The terms of spin 1/2 of g⁵ with a reversed quadrupole force: a test of Hund's first rule by pair counting

Five electrons occupy the 18 states of one l = 4 shell, without spin–orbit coupling. With n_λ the number of pairs of orbital angular momentum λ,
H = 79 n₀ − 100 n₁ − 46 n₂ − 53 n₃ + 23 n₄ + 31 n₅ + 72 n₆ − 2 n₇ − 38 n₈,
scaled and rounded from Coulomb repulsion on a sphere's surface, with the monopole part dropped and the quadrupole part reversed. Bound E, the lowest of the 136 terms of spin 1/2, and compare it with the term that Hund's rules pick.

Bounds are rounded outwards (lower ones down, upper ones up), the certificate's collected terms down, and the distance to Hund's term down. Gaps and percentages come from the printed numbers.

Hund's term ⁶N occurs once and contains the determinant with m = 4, 3, 2, 1, 0 up. That has n₁ = 1/3, n₃ = 127/99, n₅ ≈ 2.91 and n₇ ≈ 5.48, so, from the unrounded numbers, E(⁶N) ≈ −22.19. Likewise m = 4, 3, 2 up and m = 4, 3 down is a ²V state with n₅ = 27/26, n₆ = 5/6, n₇ = 129/26 and n₈ = 19/6, so E ≤ −38.0.

Minimizing ⟨H⟩ over mean n_λ ≥ 0, under conditions that every state obeys, bounds E from below. Of the 10 pairs, spin 1/2 makes Y = n₁ + n₃ + n₅ + n₇ = S(S + 1)/2 + 3·5·3/8 = 6 triplets. So E ≥ −784.0, at n₁ = 6 and n₂ = 4. The squares of the charge and spin multipoles of rank k ≤ 8 can't be negative: G_k = 5 + 2 Σ R_k n_λ ≥ 0 and G′_k = 15 + 2 (Σ_(λ odd) − 3 Σ_(λ even)) R_k n_λ ≥ 0, with the 6j symbol R_k = 9(−1)^λ{4 4 λ; 4 4 k}. With v particles unpaired (the seniority), the quasi-spin Casimir gives n₀ = (5 − v)(15 − v)/36. The levels divide into 1 with v = 1, 19 with v = 3 and 116 with v = 5, so n₀ ≤ 14/9.

Each step imposes the violated condition that raises the bound most. Bounds come from the unrounded minima.
1. G₃ = 5 − (770 n₀ + 539 n₁ + 167 n₂ − 191 n₃ − 365 n₄ − 245 n₅ + 119 n₆ + 392 n₇ − 196 n₈)/385 is −5.14 there. Imposing G₃ ≥ 0 gives E ≥ −718.2, at n₁ ≈ 5.28, n₃ ≈ 0.719 and n₈ = 4. In its place, G₁ (which was −13) would give −752.0, G₈ (which was −0.53) would give −761.3 and G′₈ (which was −6.8) would give −766.2.
2. G₈ = 5 + (24310 n₀ − 19448 n₁ + 12376 n₂ − 6188 n₃ + 2380 n₄ − 680 n₅ + 136 n₆ − 17 n₇ + n₈)/12155 is −3.8 there. Imposing G₈ ≥ 0 gives E ≥ −680.7, at n₁ ≈ 4.07, n₂ ≈ 2.44, n₃ ≈ 1.93 and n₈ ≈ 1.56. In its place, G′₁ (which was −15) would give −695.2.
3. G₁ = 5 − (20 n₀ + 19 n₁ + 17 n₂ + 14 n₃ + 10 n₄ + 5 n₅ − n₆ − 8 n₇ − 16 n₈)/10 is −7.1 there. Imposing G₁ ≥ 0 gives E ≥ −582.9, at n₁ ≈ 2.31, n₂ ≈ 0.560, n₃ ≈ 3.69 and n₈ ≈ 3.44.
4. G′₁ = 15 + (60 n₀ − 19 n₁ + 51 n₂ − 14 n₃ + 30 n₄ − 5 n₅ − 3 n₆ + 8 n₇ − 48 n₈)/10 is −8.21 there. Imposing G′₁ ≥ 0 gives E ≥ −580.5, at n₁ ≈ 3.44, n₂ = 13/11, n₃ ≈ 1.37, n₇ ≈ 1.19 and n₈ = 31/11.
Now all 17 hold. For a certificate, subtract the conditions with rounded multipliers, collect terms, and give all 10 pairs the lowest coefficient:
H ≥ H − 36.3 G₈ − 14.5 G₁ − 0.296 G′₁ − 46 (Y − 6)
≥ 17.560 + 33.624 n₀ − 59.808 n₁ − 59.820 n₂ − 59.806 n₃ + 29.504 n₄ − 5.572 n₅ + 70.232 n₆ − 59.787 n₇ − 59.783 n₈
≥ 17.560 − 10·59.820 ≥ −580.7. The unrounded certificate, which isn't printed, proves the stronger −580.5.

The best S = 1/2 vector in 226 determinants, with n_λ ≈ 0.17, 2.21, 1.01, 2.05, 0.32, 0.22, 0.03, 1.52, 2.47, gives E ≤ −443.4. Its excess of 137.3 over −580.7 comes from the certificate's terms (multiplier times value in the unrounded state), led by 36.3·1.84 for G₈ (49%), 89.324·0.323 for n₄ (21%), 93.444·0.175 for n₀ (12%), 54.248·0.215 for n₅ (8%) and 14.5·0.600 for G₁ (6%). The linear program (3 ms) leaves a gap of 33% of 421.2, that vector's distance to ⁶N. For O cubic in the fermion operators, O†O + OO† ≥ 0 has no three-body part. These T1 and T2 conditions (0.1 s) raise the bound to −531.4 (gap 21%).
So −509.3 ≤ E − E(⁶N) ≤ −421.2, with the lower bound from the run with T1 and T2, whose own certificate isn't printed. The trial state proves that ⁶N isn't the ground term.

Lower and upper bounds on the lowest term of each spin, measured from ⁶N:
S | how many | linear program | + T1, T2 | at most
5/2 | 12 | −347.5 | −259.2 | −224.6
3/2 | 78 | −489.4 | −439.5 | −320.3
1/2 | 136 | −558.4 | −509.3 | −421.2
These bounds leave S = 3/2 or 1/2 open for the ground state.